A sum of squares for a cluster–Ising model on an infinite stub chain

Each site has a spin ½ with Pauli matrices X, Y, Z, and a string is a product of these. H is the sum of h over all shifts of the site numbers by multiples of 3. Enclose the ground-state energy per cell, e₀, for
  (a) h = −Z₃X₄Z₅Z₆ − 2Z₁X₂ − 2Z₁X₃Z₄ + 2Z₁Z₂ + 2Z₁Z₃ + 2Z₃Z₄
  (b) h = −2Z₃X₄Z₅Z₆ − 2Z₁X₂ − 4Z₁X₃Z₄ + Y₁Y₂ + 2Y₁Y₃ + Y₃Y₄

Bounds are rounded outwards (lower ones down, upper ones up). Unless stated otherwise, percentages come from the rounded numbers as printed.

(a) Giving each term its own lowest eigenvalue, e₀ ≥ −11. The aim is to write the energy as a constant plus squares A†A, whose means cannot be negative. H is unchanged by shifts. Average the ground state over them, and write ≃ between operators that then have equal means. In A†A, two strings with real coefficients leave a cross term only if they commute, and a relative factor i reverses that. Take
  A₁ = 4 − 6Z₁X₃Z₄ + 4Z₁Z₃ + 3iZ₁Y₃ + 2Z₁Z₄ + Z₁Y₃Y₄Z₅Z₆
    A₁†A₁ = 82 − 48Z₁X₃Z₄ + 32Z₁Z₃ + 16Z₁Z₄ + 8Z₁Y₃Y₄Z₅Z₆ + 52Z₃Z₄ − 12Z₃X₄Z₅Z₆
  A₂ = 4 + 2Z₄Z₆ − 2Z₄Z₇ − Z₃Y₄Y₅Z₆ − Z₁Y₃Y₄Z₅Z₆
    A₂² = 26 + 16Z₄Z₆ − 16Z₄Z₇ − 8Z₃Y₄Y₅Z₆ − 8Z₁Y₃Y₄Z₅Z₆ − 8Z₆Z₇ + 2Z₁X₃X₅ ≃ 26 + 16Z₁Z₃ − 16Z₁Z₄ − 8Z₃Y₄Y₅Z₆ − 8Z₁Y₃Y₄Z₅Z₆ − 8Z₃Z₄ + 2Z₁X₃X₅
  A₃ = 4Z₅ + 6Z₄ − 4X₅ − iZ₃Y₄Z₅Z₆
    A₃†A₃ = 69 + 48Z₄Z₅ − 48Z₄X₅ − 12Z₃X₄Z₅Z₆ + 8Z₃Y₄Y₅Z₆ ≃ 69 + 48Z₁Z₂ − 48Z₁X₂ − 12Z₃X₄Z₅Z₆ + 8Z₃Y₄Y₅Z₆
Let W = A₁†A₁ + A₂² + A₃†A₃, and compare it with the energy term by term:
operator | coefficient in W | in 24h
Z₃X₄Z₅Z₆ | −12 − 12 = −24 | −24
Z₁X₂ | −48 | −48
Z₁X₃Z₄ | −48 | −48
Z₁Z₂ | 48 | 48
Z₁Z₃ | 32 + 16 = 48 | 48
Z₃Z₄ | 52 − 8 = 44 | 48
Z₁Z₄ | 16 − 16 = 0 | 0
Z₁Y₃Y₄Z₅Z₆ | 8 − 8 = 0 | 0
Z₃Y₄Y₅Z₆ | −8 + 8 = 0 | 0
Z₁X₃X₅ | 2 | 0
1 | 82 + 26 + 69 = 177 | 0
So 24h ≃ W − 177 + 4Z₃Z₄ − 2Z₁X₃X₅. As ⟨W⟩ ≥ 0 and no string's mean exceeds 1 in size, e₀ ≥ (−177 − 4 − 2)/24 = −61/8 = −7.625.

For an upper bound, take these blocks side by side (unnormalized, with Z = 1 on ↑), repeated every three sites:
  2|↑⟩ + 5|↓⟩ on site 2, with ⟨X₂⟩ = 20/29, ⟨Z₂⟩ = −21/29
  |↑↑⟩ + 4|↓↑⟩ on sites 3 and 4, with ⟨Z₃⟩ = ⟨Z₃Z₄⟩ = −15/17, ⟨Z₄⟩ = 1, ⟨X₃Z₄⟩ = 8/17, ⟨Z₃X₄⟩ = 0
A term's mean is the product of its parts' means in the blocks. This gives ⟨h⟩ = −2·(20/29) − 2·(8/17) + 2·(−21/29) + 2·(−15/17) + 2·(−15/17) = −3598/493 ≤ −7.2981.

Hence −7.625 ≤ e₀ ≤ −7.2981, a gap of 4.5% of the trial energy's depth below the spectrum's mean (at 0). A ring of 12 sites gives −7.420 (uncertified). Of the unrounded lower bound's slack in that ring, in shares rounded to add up, the squares in turn hold 14%, 38%, 10%, and the leftover terms 38%.

(b) Term by term, e₀ ≥ −12. Average as before. Take
  A₁ = 8 − 7Z₁X₃Z₄ + 2Y₄Y₅ + 3Y₄Y₆
    A₁² = 126 − 112Z₁X₃Z₄ + 32Y₄Y₅ + 48Y₄Y₆ + 12Y₅Y₆ ≃ 126 − 112Z₁X₃Z₄ + 32Y₁Y₂ + 48Y₁Y₃ + 12Y₂Y₃
  A₂ = 6 − 5Z₃X₄Z₅Z₆ + Y₁Y₃ − Y₂Y₃
    A₂² = 63 − 60Z₃X₄Z₅Z₆ + 12Y₁Y₃ − 12Y₂Y₃ − 2Y₁Y₂
  A₃ = 2 + Y₃Y₄ − 2Z₄X₅
    A₃² = 9 + 4Y₃Y₄ − 8Z₄X₅ ≃ 9 + 4Y₃Y₄ − 8Z₁X₂
Let W = 2A₁² + 2A₂² + 15A₃²:
operator | in W | in 60h
Z₃X₄Z₅Z₆ | 2·(−60) = −120 | −120
Z₁X₂ | 15·(−8) = −120 | −120
Z₁X₃Z₄ | 2·(−112) = −224 | −240
Y₁Y₂ | 2·32 + 2·(−2) = 60 | 60
Y₁Y₃ | 2·48 + 2·12 = 120 | 120
Y₃Y₄ | 15·4 = 60 | 60
Y₂Y₃ | 2·12 + 2·(−12) = 0 | 0
1 | 2·126 + 2·63 + 15·9 = 513 | 0
So 60h ≃ W − 513 − 16Z₁X₃Z₄. Thus e₀ ≥ (−513 − 16)/60 = −529/60 ≥ −8.8167.

For an upper bound, start from the uniform mixture with Z₁X₂ = Z₁X₃Z₄ = Z₃X₄Z₅Z₆ = 1, repeated every three sites. With c = cos θ and s = sin θ, U = exp(iθG/2) has U†PU = cP + i·sPG if P anticommutes with G. Apply U, with all its repeats, for
  G = X₁X₂Y₃, c₁ = 40/41, s₁ = −9/41
Only products of the fixed strings have nonzero means in the starting state, so ⟨Z₃X₄Z₅Z₆⟩ = ⟨Z₁X₂⟩ = ⟨Z₁X₃Z₄⟩ = c₁ = 40/41, ⟨Y₁Y₂⟩ = ⟨Y₃Y₄⟩ = 0, ⟨Y₁Y₃⟩ = s₁ = −9/41. This gives ⟨h⟩ = −2·(40/41) − 2·(40/41) − 4·(40/41) + 2·(−9/41) = −338/41 ≤ −8.2439.

Hence −8.8167 ≤ e₀ ≤ −8.2439, a gap of 6.9% of the trial energy's depth below the spectrum's mean (at 0). A ring of 12 sites gives −8.383. The squares hold 35%, 16%, 45%, and the leftover terms 4%.